Two electrons in an oblate quantum dot

Two electrons in a trap with frequencies 1, 1 and 2 have the relative Hamiltonian H = p² + ¼[x² + y² + 4z²] + λ/r on ℝ³, in oscillator units, with λ = 14. E₁ ≤ E₂ ≤ … are its triplet levels that are odd in z, with angular momentum 0 about that axis.

Bounds, including ρ, are rounded outwards (lower ones down, upper ones up). Gaps come from the printed numbers.

At λ = 0, the levels 2(i + ½) + (j + 1), with i odd and j = 0, 2, …, begin with 4 at (1, 0), 6 at (1, 2), 8 at (1, 4), 8 at (3, 0), 10 at (1, 6), 10 at (3, 2), 12 at (1, 8), 12 at (3, 4), 12 at (5, 0) and 14 at (1, 10). The tangent 14/r ≥ 21/3.1 − 7r²/3.1³ takes 0.9399 off each squared trap frequency, leaving modes 1.7493 and 0.2452. So E₁ ≥ 9.643 from 6.7742 + 1.5 × 1.7493 + 1 × 0.2452 and E₂ ≥ 10.133 from 6.7742 + 1.5 × 1.7493 + 3 × 0.2452.

Trial functions are rᵏ Y(l, m = 0) exp(−0.35r²), with θ the angle from the z axis and |l| ≤ k ≤ D. H sends rᵏ to [l(l + 1) − k(k + 1)]rᵏ⁻² + λrᵏ⁻¹ + (1.4k + 2.1)rᵏ + (−0.24 + 0.75 cos²θ)rᵏ⁺², and between l = 1, 3 and 5, cos²θ has diagonal 3/5, 23/45, 59/117 and couplings √(12/175) and √(400/6237).

Levels rise with λ, and if Eₙ₊₁ ≥ ρ, a state with mean η < ρ and variance σ² proves Eₙ ≥ η − σ²/(ρ − η). So start from E₁₀ ≥ 14, and raise λ while the Ritz value of E₉ (D = 28) stays under that.
λ | Ritz values just below η | η − σ²/(ρ − η) | from here on
4.25 | 11.43, 11.78, 13.29, 13.53 | 13.9654 − (3.1×10⁻⁸)/(14 − 13.9654) | E₉ ≥ 13.965
5.25 | 10.60, 11.76, 12.19, 13.59 | 13.8761 − (1.5×10⁻⁷)/(13.965 − 13.8761) | E₈ ≥ 13.876
6 | 10.28, 10.92, 12.00, 12.49 | 13.8124 − (6.5×10⁻⁸)/(13.876 − 13.8124) | E₇ ≥ 13.812
9.25 | 10.02, 11.46, 12.23, 13.05 | 13.7444 − (2.3×10⁻⁸)/(13.812 − 13.7444) | E₆ ≥ 13.744
11.25 | 9.34, 10.79, 12.17, 12.97 | 13.6875 − (1.7×10⁻⁸)/(13.744 − 13.6875) | E₅ ≥ 13.687
13.25 | 10.04, 11.52, 12.87 | 13.6627 − (2.9×10⁻⁹)/(13.687 − 13.6627) | E₄ ≥ 13.662

At λ = 14, take ρ = 13.662. On the lowest three Ritz vectors, each negative eigenvalue μ of H − ρ against (H − ρ)² gives one of Lehmann's lower bounds ρ + 1/μ, from E₃ down. E₁'s gap is relative to its Coulomb shift 6.29.
D | functions | E₃ | E₂ | E₁ | σ² for E₁ | gap | time
4 | 6 | [10.96, 14.76] | [7.55, 13.14] | ≤ 10.736 | 1.2 | – | 8 ms
6 | 12 | [11.60, 13.81] | [10.18, 12.25] | ≤ 10.398 | 0.48 | – | 10 ms
8 | 20 | [11.94, 13.40] | [10.34, 11.91] | [9.42, 10.32] | 0.12 | 14% | 20 ms
12 | 42 | [12.86, 13.15] | [11.762, 11.787] | [10.29383, 10.29470] | 0.0026 | 0.014% | 30 ms
16 | 72 | [13.1208, 13.1299] | [11.78319, 11.78352] | [10.2944886, 10.2944954] | 2.2×10⁻⁵ | 0.00011% | 50 ms
24 | 156 | [13.12955791, 13.12955874] | [11.783481692, 11.783481707] | [10.294494132, 10.294494133] | 4.4×10⁻¹⁰ | 1.6×10⁻⁸% | 0.12 s
Neither 6 nor 10.133 could have served as Temple's ρ for E₁. E₁'s trial state has weights 0.4268, 0.4326, 0.1198, 0.0185, 0.0020, 0.0002 in l = 1, 3, 5, 7, 9, 11, and under 0.0001 in each other l.